Weighted clusters for the spin-1 XY model with single-ion anisotropy on a modulated body-centred cubic lattice, J = (1, 0.5, 1, −0.5), Δ = 0, D = 1

Spins 1 sit on an infinite body-centred cubic lattice with a periodic pattern of couplings. Its 3D cell has three sites (A, B1, B2), and B1(0,−1,0) is B1 shifted by (0,−1,0) cells. Each cell's twelve bonds form four symmetry classes:
class 1, J₁ = 1: A–B1, A–B1(0,−1,0), A–B1(0,−1,−1), A–B2, A–B2(0,0,−1), A–B2(0,−1,−1) (making sheets)
class 2, J₂ = 0.5: B1–B2(−1,0,0), B1–B2(−1,1,0), B1–B2(−1,0,−1) (making sheets)
class 3, J₃ = 1: A–A(1,0,0) (making chains)
class 4, J₄ = −0.5: B1–B1(1,0,0), B2–B2(1,0,0) (making chains)
H = Σ J (SˣᵢSˣⱼ + SʸᵢSʸⱼ + Δ SᶻᵢSᶻⱼ) + D Σ (Sᶻᵢ)² counts each bond once, with Δ = 0, D = 1 and ħ = 1. Bound the ground-state energy per site, e.

Bounds are rounded outwards (lower ones down, upper ones up), and the levels in the term-by-term sum down. Gaps and percentages come from the printed numbers.

Let t₁, t₂, t₃, t₄ be the means of ⟨SˣSˣ + SʸSʸ⟩ over each class, z₁, z₂, z₃, z₄ those of ⟨SᶻSᶻ⟩ over each class and q(A), q(B) those of ⟨(Sᶻ)²⟩ over each letter's sites. Then e = 2t₁ + 0.5 t₂ + (1/3)t₃ − (1/3)t₄ + (1/3)q(A) + (2/3)q(B). One bond splits by its total Sᶻ, with levels ±√2, 0, −1, 1, 0 in classes 1 and 3; ±√0.5, 0, −0.5, 0.5, 0 in class 2; ±√0.5, 0, 0.5, −0.5, 0 in class 4. (Sᶻ)² is 0 or 1. Term by term, e ≥ −(7/3) × 1.4143 − (5/3) × 0.7072 = −4.4787.

Any state bounds e from above. These repeat a unit along the given cell vectors, perhaps with commuting or disjoint gates on top, so that interval arithmetic can evaluate them on the infinite lattice.
optimized unit | repeated by | e ≤
six unentangled spins | (2,0,0) (0,1,0) (0,0,1) | −2.0289
two 10-site and one 4-site cluster | (2,1,0) (2,−1,0) (0,1,2) | −2.0630
two 10-site and one 4-site cluster joined by six 3-site and three 2-site gates | (2,1,0) (2,−1,0) (0,1,2) | −2.0800

For Anderson's cluster bound, spread one cell's total couplings, 6 for t₁, 1.5 for t₂, 1 for t₃, −1 for t₄, 0 for z₁, 0 for z₂, 0 for z₃, 0 for z₄, 1 for q(A) and 2 for q(B), over the matching terms in a cluster, to make an operator W. Averaged over its symmetry copies, ⟨W⟩ = 3e in the ground state, so e ≥ λ/3 for its lowest eigenvalue λ. The weights can be tuned, and other terms added with weights that cancel over equivalent places, since neither changes that average. These are four of 28 clusters tried with tuned weights, each the best trade-off of bound and simplicity in its size range, except III, picked as a weaker contrast:
I, a square with two of its 22 neighbours: A, B1, B1(1,0,0), A(1,0,0), B2, B2(0,0,−1)
II, a square with three of its 22 neighbours: A, B1, B1(1,0,0), A(1,0,0), B2(0,−1,−1), B2, B2(0,0,−1)
III, a square with three of its 22 neighbours: A, B1, B2(−1,0,0), B1(0,−1,0), A(1,0,0), B1(1,0,0), B1(1,−1,0)
IV, a square with five of its 22 neighbours: A, B1, B1(1,0,0), A(1,0,0), B2(0,−1,−1), B2, B2(0,0,−1), B1(1,−1,0), B1(1,−1,−1)

The table has certified lower bounds on e, with the number of free weights in brackets. The gap is from a row's best bound to the best trial state's energy, relative to 2.7467, that state's depth below the infinite-temperature energy 2/3.
cluster | sites | bonds by class | equal weights | tuned weights | added pair terms | added three-site terms | gap | seconds
I | 6 | 4+2+1+1 | −2.4577 | −2.3653 (7) | −2.3315 (12) | −2.3312 (28) | 9.1% | 1
II | 7 | 5+2+1+1 | −2.4325 | −2.3274 (10) | −2.2860 (22) | −2.2856 (70) | 7.5% | 5
III | 7 | 4+2+1+2 | −2.6026 | −2.5658 (5) | −2.3960 (12) | −2.3957 (19) | 11% | 1
IV | 9 | 7+6+1+1 | −2.4956 | −2.2876 (17) | −2.2506 (44) | not run | 6.2% | 26
On IV, tuned weights close 50% of the gap from −2.4956 and added pair terms 8.9%. The 6 sites of I beat the 7 of III by 0.0645.

Number the sites of I from 1 to 6. Each row's terms share its weight evenly.
for | terms | equal weight | mean in a ground state of that W | tuned weight
t₁ | 1–2 | 1.5 | −0.889 | 1.8
t₁ | 1–5, 1–6 | 3 | −1.103 | 2.77
t₁ | 3–4 | 1.5 | −1.194 | 1.43
t₂ | 3–5, 3–6 | 1.5 | −1.004 | 1.5
t₃ | 1–4 | 1 | −0.961 | 1
t₄ | 2–3 | −1 | −0.385 | −1
z₁ | 1–2 | 0 | −0.099 | −0.58
z₁ | 1–5, 1–6 | 0 | −0.135 | 2.14
z₁ | 3–4 | 0 | −0.220 | −1.56
z₂ | 3–5, 3–6 | 0 | −0.111 | 0
z₃ | 1–4 | 0 | −0.079 | 0
z₄ | 2–3 | 0 | 0.046 | 0
q(A) | 1 | 0.5 | 0.466 | 1.26
q(A) | 4 | 0.5 | 0.421 | −0.26
q(B) | 2 | 0.5 | 0.171 | −0.38
q(B) | 3 | 0.5 | 0.416 | 0.19
q(B) | 5, 6 | 1 | 0.405 | 2.19
Equal weights let t₁ be −1.194 on 3–4 but −0.889 on the equivalent 1–2. Tuning gives these two terms the weights 1.4 and 1.8, and both means become −1.082 in a mixture of the tuned W's lowest states. For total Sᶻ = 0, 1, 2, 3, 4, W's lowest levels are −7.0958, −7.0867, −6.8699, −6.2737, −4.8080, and no other sector goes below the least of them. With these rounded weights, interval Cholesky factorization proves W ≥ −7.0959, so e ≥ −2.3653.

That optimum still tells apart operators that the lattice makes equivalent. Added terms equalize the set below, the best of up to four tried, using one of the five further free weights.
added terms | mean beforehand | weight
SˣSˣ + SʸSʸ on 1–3 | 0.909 | −1.5
SˣSˣ + SʸSʸ on 4–5, 4–6 | 1.038 | 1.5
The 17 earlier weights are now 1.5, 1.1, 3.4, 1.5, 1, −1, 0.3, 3.1, −3.4, 0, 0, 0, 1.7, −0.7, −0.1, 1.6, 0.5. With this rounding, W ≥ −6.9976, so e ≥ −2.3326, a gain of 0.0327. The table's −2.3315 comes from a separate certificate, with all twelve free weights tuned to seven decimals.

The best lower bound is the table's entry for IV with added pair terms, whose certificate isn't printed. So −2.2506 ≤ e ≤ −2.0800, which is 0.0511 to 0.2217 below the unentangled state's −2.0289. Diagonalizing 9 sites with periods (1,1,0) (1,0,1) (1,−1,−1) gives an uncertified −1.2370, which the upper bound rules out for the infinite lattice.
uncertified mean | optimum of cluster IV | best trial state | difference × coefficient in e
t₁ | −1.0629 | −1.0136 | 0.0986
t₂ | −1.0192 | −0.9658 | 0.0267
t₃ | −1.0066 | −0.9709 | 0.0119
t₄ | −0.9096 | −0.9497 | 0.0134
z₁ | −0.0880 | −0.0364 | 0.0000
z₂ | −0.0735 | −0.0064 | 0.0000
z₃ | −0.0639 | −0.0040 | 0.0000
z₄ | 0.0072 | 0.0053 | 0.0000
q(A) | 0.4659 | 0.4663 | 0.0001
q(B) | 0.3928 | 0.4226 | 0.0199
The last column adds up to 0.1706, which is cluster IV's gap.

Retuning cluster II, without added terms, at other values of D gives these bounds, beside some of its uncertified means:
D | e ≥ | q(A) | q(B)
0.25 | −2.6542 | 0.49 | 0.44
0.5 | −2.5415 | 0.48 | 0.43
0.75 | −2.4325 | 0.47 | 0.41
1.25 | −2.2262 | 0.45 | 0.37
1.5 | −2.1288 | 0.44 | 0.35
2 | −1.9457 | 0.42 | 0.32
Used as a trial state at another D, the original ground state has energy e + ((1/3)q(A) + (2/3)q(B))(D − 1), which can't be below that row's bound. Since e ≤ −2.0800, D = 2 gives (1/3)q(A) + (2/3)q(B) ≥ (−1.9457 + 2.0800)/1 ≥ 0.134 and D = 0.25 gives (1/3)q(A) + (2/3)q(B) ≤ (−2.6542 + 2.0800)/(−0.75) ≤ 0.766.